One electron on the bare nuclei of C₃H₂ClN (SMILES N#C/C=C/Cl)

The 7 nuclei of C₃H₂ClN are fixed by this idealized Z-matrix, in bohr and degrees:
N1
C2 N1 2.2
C3 C2 2.7 N1 180
C4 C3 2.5 C2 121
Cl5 C4 3.25 C3 123 C2 180
H6 C3 2.05 C2 117 C4 180
H7 C4 2.05 C3 125 C2 0
One nonrelativistic electron in ℝ³ has H = −½Δ − Σ Zᵢ/rᵢ in atomic units. We enclose the deepest levels of this ion, C₃H₂ClN⁴³⁺.

Bounds are rounded outwards (lower ones down, upper ones up). Percentages come from the printed numbers.

Near a nucleus Z, the other 6 attract by Φ + U₁ + U₂ + …, where the multipole Uₗ has the angular mean square (Mₗrˡ)²/(2l+1), so M₁ is the field. Its 1s level should be near e = −Z²/2 − Φ. Distances are shown rounded, but all sums use them unrounded.
Cl5: Φ = 7/9.70 + 6/7.58 + 6/5.07 + 6/3.25 + 1/5.45 + 1/4.44 ≈ 4.952, so e ≈ −149.452. The fields, 0.57 from C4, 0.23 from C3, 0.10 from C2, 0.074 from N1 and 2 more, combine to M₁ = 1.03; M₂ = 0.241 and M₃ = 0.062.

Cutting space into disjoint balls and their exterior, with Neumann conditions, lowers every level. For a nucleus alone in a ball of radius d, the slopes of hydrogen's regular s and p solutions at Zd give floors, in units of Z²: Cl (d = 0.9) has its first two levels above −0.501×289 and −0.126×289; N (d = 0.7) has no level under −0.508×49; C (d = 0.7) has no level under −0.522×36; H (d = 0.6) has no level under −2.557. In Cl5's ball the others attract by at most Σ Z/(distance − 0.9) ≈ 7/8.80 + 6/6.68 + 6/4.17 + 6/2.35 + 1/4.55 + 1/3.54, which rounds up to 6.2. The exterior's potential is harmonic, so it is lowest on some ball's surface. For each ball, here are that attraction, the floors under its first two levels, and the floor under the potential on its surface.
ball | others | first | second | surface
N1 | 8.7 | −33.6 | – | −18.7
C2 | 12.3 | −31.1 | – | −20.9
C3 | 13.0 | −31.8 | – | −21.6
C4 | 13.9 | −32.7 | – | −22.5
Cl5 | 6.2 | −151.0 | −42.7 | −25.1
H7 (the worst H) | 13.0 | −15.6 | – | −14.7
So at most one level lies under ρ = −42.7, set by Cl5's second level, and the ground energy is at least −151, against −968 for the united atom. The balls tried give no ρ a full hartree above the 1s levels of C and N, so those aren't enclosed.

With that count, Temple's lower bound lies about σ²/(−42.7 − e) under the energy of a trial function with variance σ². A plain 1s has σ² ≈ M₁²/Z² + 9M₂²/2Z⁴ + 45M₃²/Z⁶. The factor 1 + Σ Uₗ(1/(lZ²) + r/((l+1)Z)), over l ≤ L, cancels those multipoles and gains about 9M₁²/4Z⁴ + 15M₂²/2Z⁶ + 525M₃²/8Z⁸.
Cl5: σ² ≈ 1.03²/289 + 0.241²/18560 + 0.062²/536390 ≈ 0.0037, and with every remainder bounded it is at most 0.0037, costing 0.0037/107 = 3.5×10⁻⁵. Polarizing gains 2.9×10⁻⁵ + 1.8×10⁻⁸ + 3.6×10⁻¹¹, and leaves σ² ≤ 3.4×10⁻⁶, 1.4×10⁻⁸, 6.0×10⁻⁹ for L = 1, 2, 3.

Temple's and Ritz's bounds take 80 ms of interval arithmetic. The table has the level's enclosure without polarization, its widths before rounding as L grows, and the best enclosure.
level | near | L=0 | widths at L=1, 2, 3 | best | width/Φ
1 | Cl5 | [−149.452330, −149.452295] | 3×10⁻⁸, 1×10⁻¹⁰, 6×10⁻¹¹ | [−149.452323826, −149.452323824] | 4×10⁻⁸%

To more digits Cl5's e is in [−149.4522951, −149.4522950], so level 1 lies between 2.87×10⁻⁵ and 2.89×10⁻⁵ below it. The balls' −151 was 1.0% too low.